Casimir inequalities for the spin-½ Heisenberg chain of linked isosceles triangles

Each cell n ∈ ℤ has spins aₙ, bₙ and cₙ of length ½ (ħ = 1), and

H = Σₙ [2 (aₙ·bₙ + bₙ·cₙ) + 3 aₙ·cₙ + 4 cₙ·aₙ₊₁].

Bound the ground-state energy per cell, e, in exact rationals by adding angular momenta.

Bounds and percentage ranges are rounded outwards (lower ends down, upper ends up), but a fraction's decimal after ≈ is rounded to the nearest. The gap and percentages come from the printed bounds.

Averaged over n, let x = ⟨aₙ·bₙ + bₙ·cₙ⟩/2, y = ⟨aₙ·cₙ⟩ and z = ⟨cₙ·aₙ₊₁⟩, so that e = 4x + 3y + 4z. A block here is two groups of spins, with one coupling inside each and one between them. The pairs in a group of total length A add up to [A(A + 1) − Σs(s + 1)]/2, and groups of lengths A ≥ B have a scalar product in [−B(A + 1), AB]. A block's lowest level, averaged over its images under the lattice's symmetries, is a linear inequality on the means, and a linear program combines these.

Single bonds give x ≥ −3/4, y ≥ −3/4 and z ≥ −3/4, so e ≥ −3 − 9/4 − 3 = −33/4 = −8.25.

Blocks of three spins:
- (a₁ + b₁ + c₁)² ≥ 3/4 (spin ½ or more) puts its three pairs' sum at or above (3/4 − 3×3/4)/2, so 2x + y ≥ −3/4 (the last optimum had −9/4).
- c₁·(a₁ + a₂) ≥ −½×(1 + 1), so y + z ≥ −1 (was −3/2).
Then e = 2(2x + y) + (y + z) + 3z ≥ −3/2 − 1 − 9/4 = −19/4 = −4.75. An optimal point is x = −1/4, y = −1/4, z = −3/4. Such blocks of four, five or six gain nothing in x, y and z alone.

Bring in the uncoupled p = ⟨aₙ·aₙ₊₁ + cₙ·cₙ₊₁⟩/2, which must cancel in the end:
- With a₂ + c₂ of length 0 or 1, 2 (a₂ + c₂)·(c₁ + b₂ + a₃) + 5 a₂·c₂ is at least 0 − 15/4 = −15/4 or −5 + 5/4 = −15/4, so 4x + 5y + 4z + 4p ≥ −15/4.
- With c₁ + a₂ of length 0 or 1, −2 a₁·(c₁ + a₂) + c₁·a₂ is at least 0 − 3/4 = −3/4 or −1 + 1/4 = −3/4, so −2y + z − 2p ≥ −3/4.
- a₁·a₂ ≤ ½×½, so p ≤ 1/4.
Then e = (4/11)(2x + y) + (9/11)(4x + 5y + 4z + 4p) + (8/11)(−2y + z − 2p) − (20/11)p ≥ −3/11 − 135/44 − 6/11 − 5/11 = −191/44 ≈ −4.3409. An optimal point is x = −3/11, y = −9/44, z = −29/44, p = 1/4.

Bring in the uncoupled q = ⟨bₙ·aₙ₊₁ + cₙ·bₙ₊₁⟩/2, which must cancel in the end:
- With a₁ + b₁ + a₂ of length ½ or 3/2, 3 c₁·(a₁ + b₁ + a₂) + a₁·b₁ + a₁·a₂ + b₁·a₂ is at least −9/4 − 3/4 = −3 or −15/4 + 3/4 = −3, so 4x + 3y + 3z + p + q ≥ −3.
- (b₁ + c₁ + a₂)² ≥ 3/4 (spin ½ or more) puts its three pairs' sum at or above (3/4 − 3×3/4)/2, so x + z + q ≥ −3/4.
- With a₁ + b₁ of length 0 or 1, −2 a₂·(a₁ + b₁) + a₁·b₁ is at least 0 − 3/4 = −3/4 or −1 + 1/4 = −3/4, so x − 2p − 2q ≥ −3/4.
- (a₁ + c₁ + a₂)² ≥ 3/4 (spin ½ or more) puts its three pairs' sum at or above (3/4 − 3×3/4)/2, so y + z + p ≥ −3/4.
Then e = (5/9)(4x + 3y + 3z + p + q) + (x + z + q) + (7/9)(x − 2p − 2q) + (1/3)(y + z) + (y + z + p) ≥ −5/3 − 3/4 − 7/12 − 1/3 − 3/4 = −49/12 ≈ −4.0833. An optimal point is x = −1/12, y = −1/4, z = −3/4, p = 1/4, q = 1/12.

All two-group blocks of up to six among seven consecutive spins (ordered a₁, b₁, c₁, a₂, …), with 12 unknowns, give e ≥ −261/64 ≈ −4.0781 from 8 inequalities, a separate certificate that is not printed. The uncoupled p and q were picked with hindsight, by trying subsets of the means in this program's certificate.

From above, take products of blocks in which two groups at full length are coupled to their least total spin. The projection theorem gives the moments, and a bond between blocks has their product. Periods of 1, 2 and 3 cells were searched.
- Single spins, repeated every cell: point a₁ up and b₁, c₁ down. Then x = (−1/4 + 1/4)/2 = 0, y = −1/4 and z = −1/4, so e ≤ −7/4 = −1.75.
- Pairs, repeated every cell: couple c₁ with a₂ to a singlet, so that ⟨c₁·a₂⟩ = −3/4; point b₁ up. Then x = 0, y = 0 and z = −3/4, so e ≤ −3.
- Up to five spins, repeated every two cells: couple b₁ + a₂ (spin 1) with c₁ + b₂ (spin 1) to a singlet, so that, for example, ⟨b₁·c₁⟩ = −1/2; couple c₂ with a₃ to a singlet, so that ⟨c₂·a₃⟩ = −3/4. Then x = (2×0 − 2×1/2)/4 = −1/4, y = 0 and z = (−1/2 − 3/4)/2 = −5/8, so e ≤ −7/2 = −3.5.

Numerically, weighted clusters of 13 spins certify e ≥ −3.677 (1 s for the best cluster tried), and a matrix-product state of bond dimension 32 certifies e ≤ −3.656 (2 s). The gap between the rational bounds −261/64 (from all two-group blocks) and −7/2 is 0.578, about 16% of |e| ≈ 3.656. By the numerical bounds, the rational lower bound's own error is 69 to 74% of that gap.

The matrix-product state has x = −0.2122, y = −0.0941, z = −0.6313, p = 0.0707 and q = 0.1294 (uncertified). Its excess over −49/12 is the sum of each inequality's slack times its multiplier:

inequality | slack | multiplier | product
4x + 3y + 3z + p + q ≥ −3 | 0.1751 | 5/9 | 0.0973
x + z + q ≥ −3/4 | 0.0359 | 1 | 0.0359
x − 2p − 2q ≥ −3/4 | 0.1376 | 7/9 | 0.1070
y + z ≥ −1 | 0.2746 | 1/3 | 0.0915
y + z + p ≥ −3/4 | 0.0953 | 1 | 0.0953

These products, from the rounded means, add up to 0.4270.

With coupling J on the z bonds, e = 4x + 3y + Jz. Leaving out the uncoupled pairs, the inequalities above give:

J | optimal x, y, z | e ≥
0 to 1 | 0, −3/4, −1/4 | −9/4 − (1/4)J
1 to 12 | −1/4, −1/4, −3/4 | −7/4 − (3/4)J